Forces and potentials from energy bounds for ¹Σg⁺, ³Σu⁺ and ¹Σu⁺ in two electrons on four charges 5/4 (line with spacings R, 2R and R, R = 1.5 bohr)

Two electrons move in the continuum around fixed point charges: X(1), X(2), X(3) and X(4) lie on a line in that order, with spacings R, 2R and R, where R = 1.5. In atomic units Ĥ = h₁ + h₂ + 1/r₁₂, with h = −∇²/2 − (5/4)/r_X(1) − (5/4)/r_X(2) − (5/4)/r_X(3) − (5/4)/r_X(4). Energies omit the Coulomb energy among the centres, 2·(25/16)/1.5 + (25/16)/3 + 2·(25/16)/4.5 + (25/16)/6 ≈ 3.559. The point group is D∞h, of whose rotations about the z axis only multiples of 45° are used to sort the states. In each of the sectors ¹Σg⁺ (totally symmetric), ³Σu⁺ (transforming like z) and ¹Σu⁺, the levels are E₀ ≤ E₁ ≤ …, with each multiplet counted once. What does an enclosure of E₀ prove about the exact state?

Bounds are rounded outwards (lower ones and ρ down, upper ones up), and the factor 2λ + 2c − s is rounded up. Relative widths come from the printed numbers.

Certified lower bounds on the levels of h include −2.4020 (1σg), −2.3432 (1σu), −1.7265 (2σg) and −1.5195 (2σu). Their sums bound the levels of Ĥ, as the repulsion is positive. Bazley's projection, 1/r₁₂ ≥ (Q r₁₂ Q)⁻¹ with Q spanned by the pairs of 31 orbitals, restores part of it:

sector | some low configurations without repulsion | Bazley's E₀ ≥ | Bazley's E₁ ≥
¹Σg⁺ | (1σg)² −4.8040, (1σu)² −4.6864, 1σg 2σg −4.1285 | −4.4992 | −4.0424
³Σu⁺ | 1σg 1σu −4.7452, 1σu 2σg −4.0697, 1σg 2σu −3.9215 | −4.4942 | −3.7562
¹Σu⁺ | 1σg 1σu −4.7452, 1σu 2σg −4.0697, 1σg 2σu −3.9215 | −4.0554 | −3.7464

A normalized ψ of K correlated Gaussians has λ = ⟨Ĥ⟩ and r = (Ĥ − λ)ψ. Even with half its kinetic energy, h is certified to stay above −3.7. So with T the electrons' kinetic energy and any s > 0, Ĥ + c ≥ (T + s)/2 for c = 7.4 + s/2. Given ρ ≤ E₁ and μ ≥ ⟨r|(Ĥ + c)⁻¹|r⟩, the weighted Temple inequality bounds λ − E₀ by ε = μ(ρ + c)/(ρ − λ). Where Bazley's bound on E₀ is closer, ε is the distance to that. The part χ of ψ orthogonal to the exact state lies above ρ and has ⟨χ|Ĥ − E₀|χ⟩ ≤ ε, so ‖χ‖² ≤ b = ε/(ρ − λ) and ⟨χ|T|χ⟩ ≤ τ = 2ε + (2λ + 2c − s)b. By hydrogen's inequality ⟨χ|1/r|χ⟩ ≤ ‖χ‖‖∇χ‖, its 1/r₁₂ is at most √(bτ), and its Σ1/r over both electrons twice that. For an operator A ≥ 0, √⟨A⟩ obeys the triangle inequality, so the exact mean lies between the two values (√⟨ψ|A|ψ⟩ ± √⟨χ|A|χ⟩)², once the larger is divided by 1 − b. Each step is rounded outwards, with μ covering the rounding of λ, and each ± has one more unit in its last digit for the rounding of the root before it.

¹Σg⁺ has ρ = −4.043, s = 1 and c = 7.9. Some smaller bases give:

K | λ | μ | ε | b | τ | √(T in ψ) ± √τ | exact T
32 | −4.4961 | 0.00130 | 0.0031 | 0.00685 | 0.0460 | 1.394 ± 0.216 | [1.3, 2.7]
64 | −4.49661 | 0.000130 | 0.00111 | 0.00245 | 0.0165 | 1.394 ± 0.130 | [1.59, 2.33]
128 | −4.4966556 | 1.03×10⁻⁵ | 0.0000876 | 0.000194 | 0.00131 | 1.3937 ± 0.0363 | [1.84, 2.05]

At K = 256 (87 s), λ = −4.4966587 and μ = 1.30×10⁻⁶. Rounding up, ε = 0.0000111, b = 0.0000111/0.4536587 = 2.45×10⁻⁵, τ = 2·0.0000111 + 5.81·2.45×10⁻⁵ = 0.000165 and √(bτ) = 6.36×10⁻⁵.

A | mean in ψ | its root ± √(bound in χ) | exact mean | relative width
T | 1.94245 | 1.3937 ± 0.0130 | [1.906, 1.979] | 3.8%
1/r₁₂ | 0.251112 | 0.50111 ± 0.00799 | [0.243, 0.260] | 6.8%
Σ1/r_X(1) | 1.21586 | 1.1027 ± 0.0114 | [1.190, 1.242] | 4.3%
Σ1/r_X(2) | 1.46023 | 1.2084 ± 0.0114 | [1.432, 1.488] | 3.8%

³Σu⁺ has ρ = −3.757, s = 2 and c = 8.4. Some smaller bases give:

K | λ | μ | ε | b | τ | √(T in ψ) ± √τ | exact T
32 | −4.49175 | 0.000682 | 0.00245 | 0.00334 | 0.0244 | 1.404 ± 0.158 | [1.55, 2.45]
64 | −4.492024 | 6.92×10⁻⁵ | 0.000438 | 0.000596 | 0.00435 | 1.4038 ± 0.0661 | [1.78, 2.17]
128 | −4.4920497 | 5.70×10⁻⁶ | 0.0000361 | 4.92×10⁻⁵ | 0.000359 | 1.4038 ± 0.0191 | [1.91, 2.03]

At K = 256 (98 s), λ = −4.49205151 and μ = 6.22×10⁻⁷. Rounding up, ε = 0.00000393, b = 0.00000393/0.73505151 = 5.35×10⁻⁶, τ = 2·0.00000393 + 5.82·5.35×10⁻⁶ = 3.90×10⁻⁵ and √(bτ) = 1.45×10⁻⁵.

A | mean in ψ | its root ± √(bound in χ) | exact mean | relative width
T | 1.970715 | 1.40382 ± 0.00626 | [1.953, 1.989] | 1.8%
1/r₁₂ | 0.244605 | 0.49458 ± 0.00382 | [0.2408, 0.2485] | 3.1%
Σ1/r_X(1) | 1.225480 | 1.10701 ± 0.00540 | [1.213, 1.238] | 2.0%
Σ1/r_X(2) | 1.457469 | 1.20726 ± 0.00540 | [1.444, 1.471] | 1.9%

¹Σu⁺ has ρ = −3.747, s = 2 and c = 8.4. Some smaller bases give:

K | λ | μ | ε | b | τ | √(T in ψ) ± √τ | exact T
64 | −4.01044 | 0.000392 | 0.00693 | 0.0264 | 0.193 | 1.274 ± 0.441 | [0.6, 3.1]
128 | −4.010594 | 3.35×10⁻⁵ | 0.000592 | 0.00225 | 0.0165 | 1.274 ± 0.130 | [1.30, 1.98]

At K = 256 (82 s), λ = −4.0106054 and μ = 4.15×10⁻⁶. Rounding up, ε = 0.0000733, b = 0.0000733/0.2636054 = 0.000279, τ = 2·0.0000733 + 6.78·0.000279 = 0.00204 and √(bτ) = 0.000755.

A | mean in ψ | its root ± √(bound in χ) | exact mean | relative width
T | 1.62424 | 1.2745 ± 0.0453 | [1.51, 1.75] | 15%
1/r₁₂ | 0.61026 | 0.7812 ± 0.0276 | [0.567, 0.655] | 14%
Σ1/r_X(1) | 1.13003 | 1.0630 ± 0.0390 | [1.04, 1.22] | 16%
Σ1/r_X(2) | 1.36801 | 1.1696 ± 0.0390 | [1.27, 1.47] | 15%

The total energy E is E₀ ∈ [λ − ε, λ] plus the centres' own [3.5590, 3.5591]. The virial theorem gives the force on a uniform stretch, −R dE/dR = E + ⟨T⟩:

state | E | E + ⟨T⟩ | dE/dR | the frame tends to
¹Σg⁺ | [−0.9377, −0.9375] | [0.9683, 1.0415] | [−0.695, −0.645] | expand
³Σu⁺ | [−0.9331, −0.9329] | [1.0199, 1.0561] | [−0.705, −0.679] | expand
¹Σu⁺ | [−0.4517, −0.4515] | [1.0583, 1.2985] | [−0.87, −0.70] | expand

The exact means are ordered (with overlapping ones in braces) as follows.
T: ¹Σu⁺ < {¹Σg⁺, ³Σu⁺}
1/r₁₂: {³Σu⁺, ¹Σg⁺} < ¹Σu⁺
Σ1/r_X(1): {¹Σu⁺, ¹Σg⁺, ³Σu⁺}
Σ1/r_X(2): {¹Σu⁺, ¹Σg⁺, ³Σu⁺}